Ground state of a quantum graph with one independent loop and seven Dirichlet ends

The wires are AB, AE, BC, CD, CE, CF, FG, FH, HI, HJ, AO, BO, EO, IO, IO, JO, JO of length 1. On each, the Hamiltonian is −d²/dx². At an end marked O, ψ = 0. At the vertices A to J, ψ is continuous and its outgoing slopes add up to zero. Bound the lowest level λ₁.

Bounds are rounded outwards (lower ones down, upper ones up), and the tabulated energies are rounded up. Gaps come from the printed bounds.

The total length is 17, and cutting CD or FG would isolate a part from O, so rearrangement onto an interval with one free end gives λ₁ ≥ π²/1156 ≥ 0.00853.

The torsion function w solves −w″ = 1. Its vertex values, named after the vertices, obey Σ(own − neighbour's)/ℓ = Σℓ/2, summed over a vertex's wires, of lengths ℓ:

6A − 2B − 2E = 3
−2A + 6B − 2C = 3
−B + 4C − D − E − F = 2
−2C + 2D = 1
−2A − 2C + 6E = 3
−2C + 6F − 2G − 2H = 3
−2F + 2G = 1
−2F + 6H − 2I − 2J = 3
−2H + 6I = 3
−2H + 6J = 3

So (A, B, C, D, E, F, G, H, I, J) = (260, 303, 475, 533, 303, 529, 587, 351, 175, 175)/116.

wire | ℓ | w, with x from the first end | maximum | ∫w | ∫w²
AB | 1 | 65/29 + 101x/116 − x²/2 | 2.620 at x = 101/116 | 2.510 | 6.31
AE | 1 | 65/29 + 101x/116 − x²/2 | 2.620 at x = 101/116 | 2.510 | 6.31
BC | 1 | 303/116 + 115x/58 − x²/2 | 4.095 at C | 3.437 | 12.00
CD | 1 | 475/116 + x − x²/2 | 4.595 at D | 4.428 | 19.63
CE | 1 | 475/116 − 57x/58 − x²/2 | 4.095 at C | 3.437 | 12.00
CF | 1 | 475/116 + 28x/29 − x²/2 | 4.561 at x = 28/29 | 4.411 | 19.48
FG | 1 | 529/116 + x − x²/2 | 5.060 at G | 4.894 | 23.97
FH | 1 | 529/116 − 30x/29 − x²/2 | 4.560 at F | 3.876 | 15.22
HI | 1 | 351/116 − 59x/58 − x²/2 | 3.026 at H | 2.351 | 5.72
HJ | 1 | 351/116 − 59x/58 − x²/2 | 3.026 at H | 2.351 | 5.72
AO | 1 | 65/29 − 101x/58 − x²/2 | 65/29 at A | 1.204 | 1.87
BO | 1 | 303/116 − 245x/116 − x²/2 | 2.612 at B | 1.389 | 2.50
EO | 1 | 303/116 − 245x/116 − x²/2 | 2.612 at E | 1.389 | 2.50
IO | 1 | 175/116 − 117x/116 − x²/2 | 1.509 at I | 0.838 | 0.89
IO | 1 | 175/116 − 117x/116 − x²/2 | 1.509 at I | 0.838 | 0.89
JO | 1 | 175/116 − 117x/116 − x²/2 | 1.509 at J | 0.838 | 0.89
JO | 1 | 175/116 − 117x/116 − x²/2 | 1.509 at J | 0.838 | 0.89

For a positive function, the least value of −w″/w is a lower bound (Barta), so λ₁ ≥ 1/max w ≥ 0.1976. As a trial state, w gives λ₁ ≤ ∫w/∫w² ≈ 41.54/136.8, at most 0.3037.

Grounding one more vertex (ψ = 0 there) gives a lowest level of at most λ₂. The new torsion function peaks at 9/2 for A, 103/25 for B, 27/11 for C, 3.894 for D, 103/25 for E, 37/15 for F, 3.473 for G, 169/46 for H, 4.572 for I and 4.572 for J. With C grounded it has A = 15/14, B = 6/7, D = 1/2, E = 6/7, F = 43/22, G = 27/11, H = 21/11, I = 25/22, J = 25/22 and peaks at G, so Barta gives λ₂ ≥ 0.407.

With more digits, the energy of w is 41.537/136.80 ≈ 0.3036, and its variance is 17/136.80 − 0.3036² ≈ 0.0321. Temple's bound is 0.3036 − 0.0321/(0.407 − 0.3036), which leaves nothing. Each further step solves −v″ = w and replaces w by v. The table gives its energy and variance, and Temple's bound both with λ₂ ≥ 0.407 and with λ₂ ≥ 0.767, which an exact count of levels proves.

step | upper | variance | lower, with 0.407 | with 0.767 | smaller gap/upper | time so far
1 | 0.3037 | 0.0321 | no bound | 0.2344 | 23% | <1 ms
2 | 0.28885 | 0.00068 | 0.2830 | 0.2874 | 0.50% | 2 ms
3 | 0.288262 | 2.95×10⁻⁵ | 0.288013 | 0.288200 | 0.022% | 4 ms
4 | 0.2882349 | 1.41×10⁻⁶ | 0.2882230 | 0.2882319 | 0.0010% | 6 ms